A bulk donor with Rashba coupling, in a Zeeman field

In effective atomic units, H = ½p² + 0.4(σ_xp_y − σ_yp_x) − σ_z − 1/r, with Pauli matrices σ. Enclose E, the lowest level with J_z = L_z + σ_z/2 = −1/2 and even parity in z, in the 3D continuum.

Bounds are rounded outwards (lower ones down, upper ones up). Gaps and percentages come from the printed numbers.

Without the attraction, H₀ has the lowest band ½p² − √((0.4p_y)² + (0.4p_x)² + 1²). At its minimum the spin lies along the field, and the energy is E₀ = −1.

Absorbing the coupling into a matrix gauge field costs at most (0.16 + 0.16)/2, so the diamagnetic inequality gives E ≥ −0.5 − 0.16 − 1 = −1.66. Giving 0.425p² to the attraction puts its lowest level in this sector, n = 1, at −0.5/0.85. Then the band of H₀ − 0.425p² starts at −0.4²/0.3 − 0.15·1²/0.32 = −481/480. Together, E ≥ −1.5904. From above, the trial function e^(−λr) with nℓ, m, spin = 1s, 0, ↓ has ⟨H⟩ = 0.5λ² − λ + 1, and λ = 1 gives E ≤ 0.5.

To prove E ≥ ε, show that H − ε has no negative eigenvalue. For a share t of the kinetic energy, write H − ε = [t(p² + λ²)/2 − 1/r] + W. The bracket is diagonal in the Sturmians, which are Coulomb functions with the common exponent λ and ⟨1/r⟩ = 1. Its entries are tλn − 1, with n = radial nodes + ℓ + 1, so only the first few are negative. If W ≥ 0, then W ≥ WP(PWP)⁻¹PW for any projector P (Aronszajn), and with P on a few Sturmians that leaves a finite matrix. For one function φ, with w = ⟨s, Wφ⟩ on each Sturmian s, the determinant changes sign, so that one negative eigenvalue is lifted, if ⟨φ, Wφ⟩ + Σw²/(tλn − 1) < 0. Sturmians left out of a table have w = 0.

Take t = 0.872, λ = 0.7 and ε = −1.239. Then the band of H₀ − 0.436p² starts at −0.4²/0.256 − 0.128·1²/0.32 = −1.025. That is at least ε + tλ²/2 = −1.02536, so W ≥ 0. For the single Sturmian φ with nℓ, m, spin = 1s, 0, ↓,
  Wφ = [0.0896/r + 0.994 + 0.4(σ_xp_y − σ_yp_x) − σ_z]φ.
The table has each operator's element between s and φ at λ = 1. By scaling, w is their sum with the weights 0.994/0.7 = 1.42, 0.4 and −1/0.7 ≈ −1.4286, plus 0.0896 for s = φ.
s (nℓ, m, spin) | overlap | σ_xp_y − σ_yp_x | σ_z | w | tλn − 1 | w²/(tλn − 1)
1s, 0, ↓ | 1 | 0 | −1 | 2.9382 | −0.3896 | −22.159
2s, 0, ↓ | −√2/2 | 0 | √2/2 | −2.0143 | 0.2208 | 18.376
2p, −1, ↑ | 0 | −1 | 0 | −0.40000 | 0.2208 | 0.72464
The last column and ⟨φ, Wφ⟩ = 2.9382 add up to −0.12 < 0. That lifts the bracket's only negative entry, so E ≥ −1.239.

Now P takes all Sturmians with n ≤ N. The upper bound is Rayleigh–Ritz's in the same shells, with its own λ, and both are checked in interval arithmetic.
N | functions | λ | t | lower | upper | gap/binding | seconds, given λ
1 | 1 | 0.75 | 0.81 | −1.27 | 0.5 | 12 | 0.01
2 | 3 | 0.6 | 0.846 | −1.1543 | −1.1430 | 0.077 | 0.01
3 | 6 | 0.6 | 0.82 | −1.1481 | −1.14640 | 0.012 | 0.009
5 | 15 | 0.8 | 0.45 | −1.146863 | −1.146834 | 2.0e-4 | 0.009
7 | 28 | 0.8 | 0.45 | −1.14684597 | −1.14684547 | 3.4e-6 | 0.01
10 | 55 | 0.8 | 0.45 | −1.1468455847 | −1.1468455817 | 2.0e-8 | 0.01
λ and t are only roughly tuned in each row, so a row can do worse than an earlier bound. The binding energy obeys 0.1468455817 ≤ E₀ − E ≤ 0.1468455847, and relative gaps use its lower end. The earlier lower bounds fall short of the best upper one by 349% (diamagnetic inequality), 302% (shared kinetic energy) and 63% (one-function projection).

Perturbation theory from −1/2 adds 1 at first order, and −0.16 (ℓ = 1) at second order. Its total, 0.34, is above the best upper bound by 1010% of the binding energy.

Keeping only the lowest angular momenta, at N = 5 and the same λ, with t searched afresh:
max ℓ | its weight in ψ at N = 10 (uncertified) | lower | upper
0 | 0.01317 | −1.21 | 0.6
1 | 0.98422 | −1.183 | −1.1434
2 | 0.00166 | −1.14717 | −1.14664
3 | 9.5e-4 | −1.146929 | −1.146828

The best Ritz function's moments (uncertified), with the first trial's in brackets, are ⟨1/r⟩ ≈ 0.302 (1.00), ⟨r⟩ ≈ 4.23 (1.50), ⟨σ_xp_y − σ_yp_x⟩ ≈ −0.127 (0) and ⟨σ_z⟩ ≈ 0.970 (−1.00).

Other levels, bounded the same way:
sector | level | lower | upper | level − E ≥ | ≤
J_z = 1/2, even in z | 1 | −1.53791 | −1.53790 | −0.39107 | −0.39105
J_z = 3/2, even in z | 1 | −1.14166 | −1.14165 | 0.00518 | 0.00520
J_z = −3/2, even in z | 1 | −1.06473 | −1.06472 | 0.08211 | 0.08213

Varying the Zeeman field:
Zeeman field | E₀ | binding at least | at most
0 | −0.08 | 0.56280 | 0.56281
0.5 | −0.5 | 0.18837 | 0.18838
1 | −1 | 0.14684 | 0.14685
2 | −2 | 0.13423 | 0.13424
4 | −4 | 0.12928 | 0.12929